Model of an ion on its third red and first blue sidebands with a Kerr term: bounds on ⟨σz⟩

A doublet (σz = ±1, σ₊ = σ₋† = |↑⟩⟨↓|) couples to an untruncated oscillator a. In units of a's quantum,
H = a†a + 0.5σz + 0.1a†²a² + 0.3(a³σ₊ + a†³σ₋) + 0.6(a†σ₊ + aσ₋).
Enclose ⟨σz⟩ in the lowest of the states that H connects to |0,↑⟩ (no quanta).

Bounds are rounded outwards (lower ones down, upper ones up), and pivots are rounded down. Widths come from the printed numbers.

aσ₋ annihilates |0,↑⟩, and a†³σ₋ and a†σ₊ alternately generate |0,↑⟩, |3,↓⟩, |4,↑⟩, |7,↓⟩, |8,↑⟩, …. In this chain d(n) = ⟨n|H|n⟩ and β(n) = ⟨n−1|H|n⟩², counting sites from 0.
|4j,↑⟩: d(2j) = 4j + 0.5 + 0.1(4j)(4j−1) = 1.6j² + 3.6j + 0.5, β(2j) = 0.36(4j).
|4j+3,↓⟩: d(2j+1) = (4j+3) − 0.5 + 0.1(4j+3)(4j+2) = 1.6j² + 6j + 3.1, β(2j+1) = 0.09(4j+3)(4j+2)(4j+1).
Thus d = 0.5, 3.1, 5.7, 10.7, 14.1, 21.5, 25.7, 35.5, … and β = 0, 0.54, 1.44, 18.9, 2.88, 89.1, 4.32, 245.7, ….

The lowest state is a trial state for H + εσz, whose lowest level therefore obeys E(ε) ≤ E(0) + ε⟨σz⟩. So E(0) is needed from above, and E(±ε) from below. The state ψ = (200, −61, 21, −9, 2, −1) has Σψ² = 44248 and Σdψ² = 20000 + 11535.1 + 2513.7 + 866.7 + 56.4 + 21.5 = 34993.4, and the links subtract 2(12200√0.54 + 1281√1.44 + 189√18.9 + 18√2.88 + 2√89.1) ≥ 22746.8, so ⟨H⟩ ≤ (34993.4 − 22746.8)/44248 ≤ 0.2768. Its own value of σz, (40000 − 3721 + 441 − 81 + 4 − 1)/44248 ≈ 0.828, is no bound.

For ε = 0.05, d(2j) = 1.6j² + 3.6j + 0.55 and d(2j+1) = 1.6j² + 6j + 3.05. For any weight q > 0, a link can lower the energy by at most qψ(n)² + (β/q)ψ(n−1)², by a completed square. So H ≥ diag R, with R(n) = d(n) − q(n) − β(n+1)/q(n+1) and q(0) = 0. The weights q(2j) = 0.64(4j) and q(2j+1) = 0.1(4j+3)(4j+2) give
R(2j) = 1.6j² + 3.6j + 0.55 − 0.64(4j) − 0.9(4j+1) = 1.6j² − 2.56j − 0.35,
R(2j+1) = 1.6j² + 6j + 3.05 − 0.1(4j+3)(4j+2) − 0.5625 = 4j + 1.8875.
Beyond site 5, R(n) ≥ R(6) = 6.37 ≥ x = 0.3177, so there the pivots of H − x, eliminated inwards by p(n) = d(n) − x − β(n+1)/p(n+1), are at least q(n). From q(6) = 7.68, rounding down:
p(5): 21.1323 − 4.32/7.68 → 20.5698
p(4): 13.8323 − 89.1/20.5698 → 9.5007
p(3): 10.3323 − 2.88/9.5007 → 10.0291
p(2): 5.4323 − 18.9/10.0291 → 3.5477
p(1): 2.7323 − 1.44/3.5477 → 2.3264
p(0): 0.2323 − 0.54/2.3264 → 0.0001
All are positive, so E(0.05) ≥ 0.3177.

For ε = −0.05, d(2j) = 1.6j² + 3.6j + 0.45 and d(2j+1) = 1.6j² + 6j + 3.15. The same q gives R(2j) = 1.6j² − 2.56j − 0.45 and R(2j+1) = 4j + 1.9875. Beyond site 5, R(n) ≥ R(6) = 6.27 ≥ x = 0.2348, and from q(6) = 7.68:
p(5): 21.3152 − 4.32/7.68 → 20.7527
p(4): 13.8152 − 89.1/20.7527 → 9.5217
p(3): 10.5152 − 2.88/9.5217 → 10.2127
p(2): 5.4152 − 18.9/10.2127 → 3.5645
p(1): 2.9152 − 1.44/3.5645 → 2.5112
p(0): 0.2152 − 0.54/2.5112 → 0.0001
So E(−0.05) ≥ 0.2348.

Hence ⟨σz⟩ ≥ (0.3177 − 0.2768)/0.05 = 0.818 and ⟨σz⟩ ≤ (0.2768 − 0.2348)/0.05 = 0.84. With more digits in the energies:
last site kept | ε | lower | upper | width/range of σz
2 | ±0.1 | −0.64 | 2.06 | 1.4
2 | ±0.01 | −12.6 | 14.0 | 13
2 | ±0.001 | −132 | 134 | 133
5 | ±0.1 | 0.816 | 0.841 | 0.013
5 | ±0.01 | 0.8274 | 0.8312 | 0.0019
5 | ±0.001 | 0.822 | 0.836 | 0.0070
9 | ±0.1 | 0.816 | 0.841 | 0.013
9 | ±0.01 | 0.8281 | 0.8306 | 0.0013
9 | ±0.001 | 0.82921 | 0.82945 | 1.2e-4

The curvature −E″(0) ≈ 0.24 adds about 0.24|ε| to the width at small ε, while errors in the energies are divided by |ε|. From the row with last site 9 and ε = ±0.001, 0.82921 ≤ ⟨σz⟩ ≤ 0.82945.